Two electrons in a triple well, in one dimension

Two electrons (ħ = m = 1) move in the continuum on the whole line, in the potential v(x) = −4 exp(−(x + 2)²/0.5625) − 4 exp(−x²/0.5625) − 4.5 exp(−(x − 2)²/0.5625). They have the softened Coulomb repulsion w(r) = 0.5/√(r² + 0.25). E is the lowest singlet, and E′ the lowest triplet.

Bounds, including those on v, orbital energies and Onsager's cost, are rounded outwards (lower ones down, upper ones up). Tabulated gaps come from the printed numbers.

Cutting the line at ±6 with Neumann conditions can only lower E, and v ≥ −0.001 outside. With one or two electrons out there, their repulsion dropped and the rest bounded as below, the energy is at least −2.949 − 0.001 = −2.950 or −2 × 0.001 = −0.002. So a lower bound for |x| < 6 holds on the whole line, up to −2.950.

Inside the cuts, orbitals 1 to 4 have energies of at least −2.949, −2.644, −2.310, −0.656. Dropping w gives E ≥ −2 × 2.949 = −5.898.

Onsager: w is positive definite, so the two electrons with countercharges 0.4, 0.6 and 0.8 at −2, 0 and 2 have energy ≥ 0, self-terms included. In place of their repulsion, v gains 0.4w(|x + 2|) + 0.6w(|x|) + 0.8w(|x − 2|), at a cost of ½(2 + 0.4² + 0.6² + 0.8²)w(0) + 0.72w(2) + 0.32w(4) ≤ 1.795. The new levels inside the cuts give E ≥ −2 × 2.124 − 1.795 = −6.043, worse than dropping w.

A preliminary trial state gives E ≤ −5.46. Bazley's inequality w ≥ P[P(w + c)⁻¹P]⁻¹P − c holds for any projection P and shift c > 0. If P keeps the orbital products with energy under the cutoff −5.46 + c, all others stay at or above −5.46, and a finite matrix gives the bound. For the orbitals (1,1) alone, ⟨w⟩ ≈ 0.596 would become 1/1.5885 − 0.15 ≈ 0.480 at c = 0.15. The cutoff −5.31 keeps (1,1) and (1,2), where 1/(w + 0.15) ≈ [[1.589, −0.497], [−0.497, 2.456]]. From unrounded entries and orbital energies, H becomes [[−5.375, 0.136], [0.136, −5.307]], which gives −5.482. The best trial state's main configurations in the first eight orbitals have these uncertified weights.
orbitals | energy | in that matrix's lowest state | in the best trial state
(1,1) | −2 × 2.949 = −5.898 | 0.6207 | 0.5440
(1,2) | −2.949 − 2.644 = −5.593 | 0.3793 | 0.3996
(2,2) | −2 × 2.644 = −5.288 | left out | 0.0384
(1,3) | −2.949 − 2.310 = −5.259 | left out | 0.0122
(2,3) | −2.644 − 2.310 = −4.954 | left out | 0.0041
(3,3) | −2 × 2.310 = −4.620 | left out | 0.0012
(1,4) | −2.949 − 0.656 = −3.605 | left out | 0.0003
all others | – | under 0.0005 | 0.0002

Rayleigh–Ritz with walls at ±6 gives upper bounds, and gaps are relative to w's effect, 0.431.
c | cutoff | Neumann states | lower | upper | gap | time
0.15 | −5.31 | 2 | −5.482 | −5.423 | 14% | 30 ms
2 | −3.46 | 7 | −5.4675 | −5.4655 | 0.46% | 30 ms
5 | −0.46 | 31 | −5.46670 | −5.46632 | 0.088% | 40 ms
10 | 4.54 | 96 | −5.466593 | −5.466535 | 0.013% | 50 ms
30 | 24.54 | 335 | −5.4665760 | −5.4665725 | 0.00081% | 0.13 s
At the fixed cutoff 4.54, c = 0.5 gives −5.467085, c = 5 gives −5.466642, c = 10 gives −5.466593 and c = 11 gives only the omitted states' 4.54 − 11 = −6.46. Altogether −5.4665760 ≤ E ≤ −5.4665725. Even without w, the enclosures of the orbital energies would leave a gap of 1.4×10⁻⁶.

The same method encloses the other state.
state | bound without w (inside the cuts) | main orbitals and weight | lower | upper | minus E
lowest triplet | −5.593 | (1,2), 97% | −5.4066795 | −5.4066722 | [0.0598930, 0.0599038]

Other repulsions give:
w | E | E′ − E
0.05/√(r² + 0.25) | [−5.83891, −5.83890] | [0.26645, 0.26647]
0.125/√(r² + 0.25) | [−5.75676, −5.75675] | [0.21334, 0.21336]
0.25/√(r² + 0.25) | [−5.63733, −5.63732] | [0.14098, 0.14100]
0.75/√(r² + 0.25) | [−5.35074, −5.35073] | [0.02867, 0.02869]